Delsarte–Yudin bounds for 14 particles on a circle with the flat-topped repulsion exp(−(r/0.6)⁸)

N = 14 classical particles lie on the unit circle in ℝ², and r is the chord between two. The energy E sums exp(−(r/0.6)⁸) over all 91 pairs, and E₀ is its minimum. Particles may coincide.

Bounds are rounded outwards (lower ones down, upper ones up). Gaps and the slack on the trial come from the printed bounds, and shares of the slack are rounded so that they add up.

Write exp(−(r/0.6)⁸) as f(t), with t = x·y = 1 − r²/2. For a pair at the angle θ put P_k(t) = cos kθ. By the addition theorem, each structure factor S_k = 1 + (1/7) Σ_pairs P_k(t) is a sum of squares. For h = Σ c_k P_k,
E = 98 c₀ − 7 h(1) + Σ_pairs (f − h) + 7 Σ_(k≥1) c_k S_k,
so E₀ ≥ 98 c₀ − 7 h(1) if h ≤ f and c₁, c₂, … ≥ 0. Numerically f = 0.183 + 0.344 P₁ + 0.286 P₂ + 0.203 P₃ + 0.112 P₄ + 0.0306 P₅ − 0.0283 P₆ − 0.0588 P₇ − 0.0623 P₈ + … The negative P₆ term rules out h = f.

Linear programs find h, and interval arithmetic proves h ≤ f. The dual optimum (uncertified) gives a particle w partners at each contact point t, and its first negative S_k shows the least degree worth trying next. Up to degree 3 nothing beats h = 0 noticeably.
degree | t (w) with w ≥ 0.01 | f(t) | lower bound | next S_k ≤ −0.002 (k ≤ 30) | seconds
4 | −1 (2.7), −0.339 (5.4), 0.739 (4.8) | <10⁻¹², <10⁻¹², 0.012 | 0.39 | S₅ = −11 | 0.05
5 | −0.876 (4.5), −0.073 (4.4), 0.755 (3.8), 1 (0.38) | <10⁻¹², <10⁻¹², 0.032, 1 | 3.52 | S₆ = −8.6 | 0.04
7 | −0.948 (2.9), −0.55 (3), 0.117 (3.2), 0.744 (3.2), 1 (0.63) | <10⁻¹², <10⁻¹², <10⁻¹², 0.017, 1 | 4.81 | S₁₀ = −3.6 | 0.04
10 | −1 (0.85), −0.909 (2.3), −0.528 (2.9), 0.121 (3.1), 0.744 (3.2), 1 (0.63) | <10⁻¹², <10⁻¹², <10⁻¹², <10⁻¹², 0.017, 1 | 4.82 | S₁₁ = −3.4 | 0.04
14 | −1 (0.7), …, 0.087 (2.7), 0.305 (0.49), 0.745 (3.2), 1 (0.64) | <10⁻¹², …, <10⁻¹², <10⁻¹², 0.018, 1 | 4.86 | S₁₅ = −3.4 | 0.06
30 | −1 (0.15), …, 0.402 (0.17), 0.565 (0.08), 0.744 (3.2), 1 (0.65) | <10⁻¹², …, <10⁻¹², <10⁻¹², 0.017, 1 | 4.89 | – | 0.1

The best of 300 descents puts the particles on 8 sites, to within r = 0.02: 6 sites holding 2 and 2 sites holding 1. Pairs of sites lie at t = −1.000 (×4), −0.720 (×3), −0.712 (×2), −0.694 (×2), −0.686 (×1), −0.012 (×4), −0.0004 (×2), 0.024 (×2), 0.703 (×5), 0.711 (×2), 0.720 (×1). Its S_k start 0.22, 0.13, 0.044, 0.00034, 0.037, 0.17, 0.47, 14. Its verified energy gives 4.89 ≤ E₀ ≤ 6.03. Relative to the upper bound, the gap is 94% at degree 4, 42% at 5, 20% at 7, 20% at 10, 19% at 14 and 19% at 30.

A short certificate is exactly
h = 0.1199 + 0.237 P₁ + 0.218 P₂ + 0.18 P₃ + 0.129 P₄ + 0.075 P₅ + 0.033 P₆ + 0.008 P₇,
with h ≤ f proved on 22 subintervals. It has h(1) = 0.9999 against f(1) = 1, so E₀ ≥ 4.75. Its slack on the trial is 1.28. From unrounded values, the S_k supply 55.7% of that, including S₁ (28.5%), S₂ (16.1%), S₃ (4.4%), S₆ (3.1%) and S₇ (2.1%). The table shares out the rest, assigning the trial's pairs to the nearest local minimum of f − h.
t | P₁, P₂, P₃, P₄, P₅, P₆, P₇ | f | h | pairs | share of slack
−1 | −1, 1, −1, 1, −1, 1, −1 | <10⁻¹² | −0.0001 | 12 | 0.1%
−0.517 | −0.517, −0.465, 0.998, −0.567, −0.412, 0.993, −0.615 | <10⁻¹² | −0.0006 | 24 | 3.8%
0.113 | 0.113, −0.974, −0.333, 0.899, 0.536, −0.778, −0.712 | <10⁻¹² | −0.0009 | 24 | 4.1%
0.744 | 0.744, 0.107, −0.585, −0.977, −0.869, −0.316, 0.399 | 0.0167 | 0.0158 | 25 | 36.2%
1 | 1, 1, 1, 1, 1, 1, 1 | 1.0000 | 0.9999 | 6 | 0.1%

The same h gives E₀ ≥ 0.05995N² − 0.49995N for every N.
N | lower | trial's sites × occupancy | upper
12 | 2.63 | 3×2 + 6×1 | 3.78
13 | 3.63 | 5×2 + 3×1 | 5.02
14 | 4.75 | 6×2 + 2×1 | 6.03
15 | 5.98 | 7×2 + 1×1 | 7.03
16 | 7.348 | 8×2 | 8.029

Must particles come close? If all pairs have r ≥ r₀, h ≤ f is only needed there, and degree 30 gives E ≥ 5.02 for r₀ = 0.05, E ≥ 5.47 for r₀ = 0.1 and E ≥ 6.97 for r₀ = 0.2. The last exceeds the upper bound, so every ground state has a pair with r < 0.2.